Proving the ground-state spin of ions of spin 1/2 and 1 bridged by a radical ligand as the hopping varies

The cluster has six orbitals and four electrons, with model parameters in eV:
- ion A: orbitals d₁ and d₂ at ε = −0.5, with d₁ raised by 0.5; U = 3, J = 0.5
- ligand L: orbital π at ε = −0.5; U = 3
- ion B: orbitals d₁, d₂ and d₃ at ε = −2, with d₁ raised by 0.5; U = 3, J = 0.5
Each atom has Σ εᵢnᵢ + U Σ nᵢ↑nᵢ↓, plus Kanamori's (U − 5J/2)nᵢnⱼ − 2J Sᵢ·Sⱼ + J(c†ᵢ↑c†ᵢ↓cⱼ↓cⱼ↑ + h.c.) for each pair of its orbitals. The hopping −t Σσ (c†ᵢσ cⱼσ + h.c.) has t = 0.2 for A(d₁)–L(π) and B(d₁)–L(π); t = 0.3 for A(d₁)–B(d₁).

Let H(λ) be this Hamiltonian with every hopping multiplied by λ. E(S) is the finite model's lowest energy with four electrons and total spin S. Which spin is lowest at each point of 2 ≤ λ ≤ 2.4?

Lower bounds are rounded down (after a tiny safety margin that can shift even round values), intervals where the spin is proved are rounded inwards, and those that contain a crossing outwards. Percentages come from the printed intervals.

Values on a grid prove nothing in between, but each E is a minimum of functions linear in λ, and so is concave. It therefore lies above the chord through any two lower bounds, between their points, and below the straight line ⟨H(λ)⟩ of any one trial state, whose slope is that state's hopping energy per unit λ. The lower bounds below come from verified Cholesky factorizations (the numbers of multiplets are 105 for S = 1 and 15 for S = 2; 0.06 s in all), and the lines from the lowest state at each point, rounded upwards.

λ | E(1) ≥ | line above E(1) | E(2) ≥ | line above E(2) | other spins ≥
2 | −3.6810 | −3.2985 − 0.1912λ | −3.7001 | −3.2777 − 0.2111λ | −3.6497
2.2 | −3.7212 | −3.2564 − 0.2112λ | −3.7444 | −3.2327 − 0.2325λ | −3.6830
2.32 | −3.7665 | −2.3388 − 0.6153λ | −3.7731 | −3.2048 − 0.2449λ | −3.7047
2.4 | −3.8162 | −2.3089 − 0.6279λ | −3.7930 | −3.1859 − 0.2528λ | −3.7423

The lines above E(2) from λ = 2 and 2.2 meet at λ ≈ 2.103, at a height of −3.7216. The nearest rival chord, under E(1), is at −3.7017 there and clears both ends too, so S = 2 on that whole interval. Between λ = 2.32 and 2.4, the chord under E(1) minus the line −3.2048 − 0.2449λ above E(2) goes from 0.006468 to −0.02364, which gives S = 2 from 2.32 up to 2.3371. Between λ = 2.4 and 2.32, the chord under E(2) minus the line −2.3089 − 0.6279λ above E(1) goes from 0.02286 to −0.007472, which gives S = 1 from 2.4 down to 2.340. The points were chosen one at a time, each near the middle of a long stretch that was still open. Using every interval's chords and the lines from its two ends, they decide this much:

point added | proved | share of the range left open
2 and 2.4 | S = 2 on (2, 2.148); S = 1 on (2.343, 2.4) | 49%
2.2 | S = 2 on (2, 2.294); S = 1 on (2.341, 2.4) | 12%
2.32 | S = 2 on (2, 2.3371); S = 1 on (2.3386, 2.4) | 0.38%

The quintet and the triplet cross somewhere in 2.3371 ≤ λ ≤ 2.3386. At λ = 2.32 their lines' slopes are −0.2449 and −0.6153, so raising λ favours the triplet.